Grand potential of free fermions on a three-dimensional net with coordination 3 and 5 at T = 1

The infinite net has sites A, B, C and D in each cell (r₁,r₂,r₃). The bonds are A–B, A–C, A–C(0,0,−1), A–D, A–D(0,0,−1), B–C(0,1,0), B–D(−1,0,0) and their translates, where a bare letter means cell 0. Spinless fermions hop with the one-particle matrix h, whose elements are −1 on every bond, at zero chemical potential. With Boltzmann's constant 1, bound W = −T ln 2 − Ω, where Ω is the grand potential per site.

Bounds are rounded outwards (lower ones down, upper ones up), and the gaps between them come from the printed numbers.

Over h's eigenvalues ε, Ω = ⟨ε⟩/2 − T⟨ln 2cosh(ε/2T)⟩. So W is the mean of g(x) = ln cosh((1/2)√x) over the spectrum of x = h². As a sum of T ln(1 + x/ν²) over Matsubara frequencies ν, g has derivatives of alternating sign. The absolute entries of h map the site weights (3, 2, 2, 2) to (10, 7, 8, 8), at most 4 times as much, so x ≤ 16.

Summing the squares in a row of hᵏ gives the diagonal of h²ᵏ.
At A, h²: 5×1² = 5; h⁴: 5² + 2×2² + 6×1² = 39; h⁶: 4×8² + 7² + 6×2² + 12×1² = 341; h⁸: 39² + 2×22² + 4×10² + 2×9² + 2×4² + 4×3² + 12×2² + 20×1² = 3187.
At B, h²: 3×1² = 3; h⁴: 3² + 8×1² = 17; h⁶: 7² + 2×5² + 4×2² + 16×1² = 131; h⁸: 17² + 8×10² + 2×4² + 10×2² + 20×1² = 1181.
At C and D, h²: 3×1² = 3; h⁴: 3² + 2² + 8×1² = 21; h⁶: 2×8² + 5² + 3×2² + 14×1² = 179; h⁸: 21² + 18² + 4×11² + 2×10² + 9² + 7² + 2×3² + 13×2² + 16×1² = 1665.

For k = 0, 1, …, the moments mₖ = ⟨xᵏ⟩ begin 1, 7/2, 49/2, 415/2, 3849/2, 37747/2, 385177/2, 4053119/2. The means of (16 − x)xᵏ begin 25/2, 63/2, 369/2, 2791/2, 23837/2, 218775/2.

A Gauss, Radau or Lobatto rule replaces the spectrum by a few weighted nodes with the same moments up to order K, fixing none, one or both ends of x's range as nodes. The others are the roots of a polynomial that is orthogonal under the weight which vanishes at those ends. The rule integrates a Hermite interpolant of g, whose remainder has one sign, so rules with a node at 0 give lower bounds and the others upper bounds.
K = 1: Lobatto gives (25/32) g(0) + (7/32) g(16), so W ≥ 0.289.
   Gauss gives g(7/2), so W ≤ 0.386.
K = 2: Radau gives (1/2) g(0) + (1/2) g(7), so W ≥ 0.349.
   Radau gives (625/674) g(63/25) + (49/674) g(16) ≈ 0.2658 + 0.0963, so W ≤ 0.363.
K = 3: Lobatto gives (73/164) g(0) + 0.53023 g(41/7) + (7/284) g(16) ≈ 0 + 0.31925 + 0.03266, so W ≥ 0.3519.
   Gauss, from the roots of 49x² − 487x + 504, gives 0.693548 g(1.17346) + 0.30645 g(8.7653) ≈ 0.09711 + 0.25670, so W ≤ 0.3539.
K = 4: Radau, from the roots of 63x² − 826x + 2047, gives 0.3417 g(0) + 0.455059 g(3.31777) + 0.203222 g(9.79334) ≈ 0 + 0.167257 + 0.185822, so W ≥ 0.35307.
   Radau, from the roots of 657x² − 5816x + 4959, gives 0.64364 g(0.95586) + 0.347627 g(7.89650) + 0.0087334 g(16) ≈ 0.074023 + 0.267793 + 0.011572, so W ≤ 0.35339.
K = 5: Lobatto, from the roots of 9918x² − 117963x + 251543, gives 0.3127 g(0) + 0.440207 g(2.78408) + 0.243800 g(9.10975) + 0.003342 g(16) ≈ 0 + 0.138154 + 0.210570 + 0.004428, so W ≥ 0.353152.
   Gauss, from the roots of 2798x³ − 46075x² + 184239x − 96584, gives 0.537525 g(0.615405) + 0.3269096 g(5.332065) + 0.1355655 g(10.51965) ≈ 0.0403307 + 0.1818053 + 0.1310704, so W ≤ 0.353207.
K = 6: Radau, from the roots of 24146x³ − 483016x² + 2709635x − 3608347, gives 0.2628 g(0) + 0.395542 g(1.93391) + 0.2551261 g(6.947241) + 0.08654590 g(11.12283) ≈ 0 + 0.0887802 + 0.1770439 + 0.0873586, so W ≥ 0.353182.
   Radau, from the roots of 629162x³ − 9469876x² + 33544229x − 14995733, gives 0.501765 g(0.521030) + 0.32257565 g(4.6121077) + 0.1742531 g(9.918432) + 0.0014059 g(16) ≈ 0.0319936 + 0.1584107 + 0.1609255 + 0.0018628, so W ≤ 0.353193.

Gaps are relative to the last row's midpoint, W ≈ 0.353.
K | W ≥ | W ≤ | gap/W
6 | 0.3531826 | 0.3531927 | 0.0029%
7 | 0.3531850 | 0.3531869 | 0.00054%
8 | 0.35318609 | 0.35318643 | 9.6×10⁻⁵%
These rules and 14 exact moments took 0.4 s. The high-temperature series begins 7/16 − 49/384 + 83/1152 − 21811/430080 ≈ 0.3312. At K = 8, knowing only x ≤ 32 gives W ≤ 0.35318660, and having no ceiling W ≤ 0.35318685, which multiply the gap by 1.5 and 2.2.

The derivatives of ½√x tanh(√x/2T) and of √x alternate too. At K = 8, the first gives the energy −0.5910892 ≤ ⟨H − μN⟩ ≤ −0.5910851 per site, hence for the entropy s = (⟨H − μN⟩ − Ω)/T, 0.4552440 ≤ s ≤ 0.4552486. The second gives −0.798 ≤ Ω ≤ −0.766 at T = 0.